A sum of squares for a multi-spin Ising model in a transverse field on a tetrahedron

Each site has a spin ½ with Pauli matrices X, Y, Z, and a string is a product of these. Enclose the lowest eigenvalue E₀ of
  (a) H = −Z₁Z₂Z₃ − Z₁Z₂Z₄ − Z₁Z₃Z₄ − Z₂Z₃Z₄ − X₁ − X₂ − X₃ − X₄
  (b) H = −2Z₁Z₂Z₃ − 2Z₁Z₂Z₄ − 2Z₁Z₃Z₄ − 2Z₂Z₃Z₄ − X₁ − X₂ − X₃ − X₄

Bounds are rounded outwards (lower ones down, upper ones up). Percentages come from the rounded numbers as printed.

(a) Giving each term its own lowest eigenvalue, E₀ ≥ −8. The aim is to write the energy as a constant plus squares A†A, whose means cannot be negative. H is unchanged by the site permutations (1 2 3 4) and (1 2). Average the ground state over the group that these generate, and write ≃ between operators that then have equal means. Then H ≃ −4Z₁Z₂Z₃ − 4X₁. In A†A, two strings with real coefficients leave a cross term only if they commute, and a relative factor i reverses that. Take
  A₁ = 7 − 2Z₁Z₃Z₄ − 2Z₂Z₃Z₄ − 6X₄ − 3Z₁ + 2Z₂ + Z₃ − Z₄ + 2iY₁ − 2iZ₁Z₂Y₄ + Z₂Z₃ − Z₁Z₄
    A₁†A₁ = 118 − 30Z₁Z₃Z₄ − 30Z₂Z₃Z₄ − 84X₄ − 40Z₁ + 30Z₂ + 22Z₃ − 12Z₄ + 22Z₂Z₃ − 12Z₁Z₄ − 4Z₁Z₂ + 2Z₃Z₄ + 2Z₁Z₂Z₃Z₄ − 2Z₁Z₃ − 8X₁Z₃Z₄ − 4Z₂Z₃X₄ − 32Z₁Z₂Z₄ − 8Z₂Z₄ + 8Z₁Z₃X₄ − 2Z₁Z₂Z₃ + 36Z₁X₄ − 20Z₂X₄ − 12Z₃X₄ − 12X₁ + 4Z₁Z₂X₄ − 4X₁Z₄ ≃ 118 − 94Z₁Z₂Z₃ − 96X₁ − 2Z₁Z₂ + 2Z₁Z₂Z₃Z₄
Let W = A₁†A₁, and compare it with the energy term by term:
operator | coefficient in W | in 24H
Z₁Z₂Z₃ | −94 | −96
X₁ | −96 | −96
Z₁Z₂ | −2 | 0
Z₁Z₂Z₃Z₄ | 2 | 0
1 | 118 | 0
So 24H ≃ W − 118 − 2Z₁Z₂Z₃ + 2Z₁Z₂ − 2Z₁Z₂Z₃Z₄. As ⟨W⟩ ≥ 0 and no string's mean exceeds 1 in size, E₀ ≥ (−118 − 2 − 2 − 2)/24 = −31/6 ≥ −5.1667.

For an upper bound, take these blocks side by side (unnormalized, with Z = 1 on ↑):
  5|↑⟩ + |↓⟩ on site 1, with ⟨X₁⟩ = 5/13, ⟨Z₁⟩ = 12/13
  5|↑↑↑⟩ + |↑↑↓⟩ + |↑↓↑⟩ + |↑↓↓⟩ + |↓↑↑⟩ + |↓↑↓⟩ + |↓↓↑⟩ + |↓↓↓⟩ on sites 2, 3 and 4, with ⟨X₂⟩ = ⟨X₃⟩ = ⟨X₄⟩ = 1/2, ⟨Z₂Z₃⟩ = ⟨Z₂Z₄⟩ = ⟨Z₃Z₄⟩ = ⟨Z₂Z₃Z₄⟩ = 3/4
A term's mean is the product of its parts' means in the blocks. This gives ⟨H⟩ = −(12/13)·(3/4) − (12/13)·(3/4) − (12/13)·(3/4) − 3/4 − 5/13 − 1/2 − 1/2 − 1/2 = −245/52 ≤ −4.7115.

Hence −5.1667 ≤ E₀ ≤ −4.7115, a gap of 9.7% of the trial energy's depth below the spectrum's mean (at 0). Numerically (uncertified) E₀ ≈ −4.8990, so the lower bound has 59% of the slack.

(b) Term by term, E₀ ≥ −12. Average as before. Then H ≃ −8Z₁Z₂Z₃ − 4X₁. Take
  A₁ = 10 − 4Z₁Z₂Z₃ − 4Z₂Z₃Z₄ − 4X₂ + iY₁ − iY₂ + iY₃ + 2iY₄ − iZ₁Y₂Z₄ − iY₁Z₃Z₄ − Z₂Z₄
    A₁†A₁ = 158 − 80Z₁Z₂Z₃ − 80Z₂Z₃Z₄ − 80X₂ − 20Z₂Z₄ + 34Z₁Z₄ − 8X₁Z₂Z₃ + 16Z₁X₂Z₃ − 8Z₁Z₂X₃ + 16X₂Z₃Z₄ + 8X₁Z₂Z₄ + 8Z₁Z₃Z₄ − 8Z₂X₃Z₄ − 16Z₂Z₃X₄ + 8Z₃ − 8Z₂ − 8Z₁Z₂Z₄ − 2Y₁Y₂ + 2Y₁Y₃ + 4Y₁Y₄ − 2Z₃Z₄ − 2Y₂Y₃ − 4Y₂Y₄ + 2Y₁Y₂Z₃Z₄ + 2X₂Z₄ + 4Y₃Y₄ − 2Z₁Y₂Y₃Z₄ − 4Z₂X₄ + 2Z₁X₂ ≃ 158 − 160Z₁Z₂Z₃ − 80X₁ + 12Z₁Z₂ + 2Y₁Y₂
Let W = A₁†A₁:
operator | in W | in 20H
Z₁Z₂Z₃ | −160 | −160
X₁ | −80 | −80
Z₁Z₂ | 12 | 0
Y₁Y₂ | 2 | 0
1 | 158 | 0
So 20H ≃ W − 158 − 12Z₁Z₂ − 2Y₁Y₂. Thus E₀ ≥ (−158 − 12 − 2)/20 = −43/5 = −8.6.

For an upper bound, start from the state with Z₁Z₂Z₃ = Z₁Z₂Z₄ = Z₁Z₃Z₄ = Z₂Z₃Z₄ = 1. With c = cos θ and s = sin θ, U = exp(iθG/2) has U†PU = cP + i·sPG if P anticommutes with G. Apply U in turn for
  G = Z₁Z₂Y₄, c₁ = 40/41, s₁ = −9/41
  G = Y₁Z₂Z₃, c₂ = 40/41, s₂ = −9/41
  G = Z₁Z₂Y₃, c₃ = 40/41, s₃ = −9/41
Only products of the fixed strings have nonzero means in the starting state, so ⟨Z₁Z₂Z₃⟩ = c₂c₃ = 1600/1681, ⟨Z₁Z₂Z₄⟩ = c₁c₂ = 1600/1681, ⟨Z₁Z₃Z₄⟩ = c₁c₂c₃ = 64000/68921, ⟨Z₂Z₃Z₄⟩ = c₁c₃ = 1600/1681, ⟨X₁⟩ = −s₂c₃ = 360/1681, ⟨X₂⟩ = 0, ⟨X₃⟩ = −c₂s₃ = 360/1681, ⟨X₄⟩ = −s₁ = 9/41. This gives ⟨H⟩ = −2·(1600/1681) − 2·(1600/1681) − 2·(64000/68921) − 2·(1600/1681) − 360/1681 − 360/1681 − 9/41 ≤ −8.2159.

Hence −8.6 ≤ E₀ ≤ −8.2159, a gap of 4.7% of the trial energy's depth below the spectrum's mean (at 0). Numerically E₀ ≈ −8.3485, so the lower bound has 65% of the slack.